Anticommutation bounds for the XY model on a ring of 9 with third-neighbour bonds

With Pauli matrices X, Y, Z on 9 sites, H is the sum of
2XᵢXⱼ − YᵢYⱼ on i–j = 1–2, 1–4, 1–7, 1–9, 2–3, 2–5, 2–8, 3–4, 3–6, 3–9, 4–5, 4–7, 5–6, 5–8, 6–7, 6–9, 7–8, 8–9
Bound its lowest eigenvalue E₀.

Bounds, including those on the stars' eigenvalues, are rounded outwards (lower ones down, upper ones up). Percentages come from the printed bounds.

The 36 terms alone give E₀ ≥ −18×2 − 18×1 = −54. If strings P anticommute in pairs, (Σ cP)² = Σ c². Split H into such groups, and add up their minima:
  2X₁X₂ − Y₁Y₉ ≥ −√5
  −Y₁Y₂ + 2X₂X₃ ≥ −√5
  2X₁X₄ − Y₄Y₇ ≥ −√5
  −Y₁Y₄ + 2X₁X₇ ≥ −√5
  −Y₁Y₇ + 2X₄X₇ ≥ −√5
  2X₁X₉ − Y₃Y₉ ≥ −√5
  −Y₂Y₃ + 2X₃X₆ ≥ −√5
  2X₂X₅ − Y₅Y₆ ≥ −√5
  −Y₂Y₅ + 2X₄X₅ ≥ −√5
  2X₂X₈ − Y₅Y₈ ≥ −√5
  −Y₂Y₈ + 2X₈X₉ ≥ −√5
  2X₃X₄ − Y₄Y₅ ≥ −√5
  −Y₃Y₄ + 2X₃X₉ ≥ −√5
  −Y₃Y₆ + 2X₆X₉ ≥ −√5
  2X₅X₆ − Y₆Y₇ ≥ −√5
  2X₅X₈ − Y₇Y₈ ≥ −√5
  2X₆X₇ − Y₆Y₉ ≥ −√5
  2X₇X₈ − Y₈Y₉ ≥ −√5
So E₀ ≥ −18×√5 ≥ −40.250.

Or split H into stars, each with half of each of one site's bonds. Their lowest eigenvalues are at least −4.175 for {1…9}, so E₀ ≥ −37.575.

From above, take a stabilizer state with Y₄Y₅ = +1 and X₁X₂ = X₁X₇ = X₁X₉ = X₂X₃ = X₂X₈ = X₄X₅ = X₆X₇ = −1. Then X₃X₉ = X₁X₂·X₁X₉·X₂X₃ = −1, X₆X₉ = X₁X₇·X₁X₉·X₆X₇ = −1, X₇X₈ = X₁X₂·X₁X₇·X₂X₈ = −1, X₈X₉ = X₁X₂·X₁X₉·X₂X₈ = −1 and X₃X₆ = X₁X₂·X₁X₇·X₂X₃·X₆X₇ = +1 (frustrated). The other 23 terms average 0, as each anticommutes with one of these (Y₁Y₂ with X₁X₇, X₁X₄ with Y₄Y₅, Y₁Y₄ with X₁X₂, Y₁Y₇ with X₁X₂, Y₁Y₉ with X₁X₂, Y₂Y₃ with X₁X₂, X₂X₅ with Y₄Y₅, Y₂Y₅ with X₁X₂, …). So E₀ ≤ −11×2 − 1 + 2 = −21.

Diagonalization certifies −25.12497 ≤ E₀ ≤ −25.12496. Relative to that upper bound, the groups are 60% off, the stars 50% and the stabilizer state 16%. A moment bound minimizes ⟨H⟩ requiring only ⟨O†O⟩ ≥ 0, for O in the span of 1 and:
  the 27 single Paulis (12 moments after symmetry): E₀ ≥ −43.915, 75% off
  the 36 terms, knowing only which anticommute (Lovász): E₀ ≥ −40.250, 60% off
  the terms, with their true products (36 moments): E₀ ≥ −28.461, 13% off
  + all strings on a site or bond (129 moments, 0.1 s): E₀ ≥ −26.637, 6.0% off
  + products of touching terms (248 moments, 1 s): E₀ ≥ −25.240, 0.46% off
  + products of any two terms (585 moments, 50 s): E₀ ≥ −25.1250, <0.001% off

Uncertified means of each type of term:
term | Lovász | last relaxation | a ground state
XX | −0.894 | −0.421 | −0.421
YY | 0.447 | 0.555 | 0.555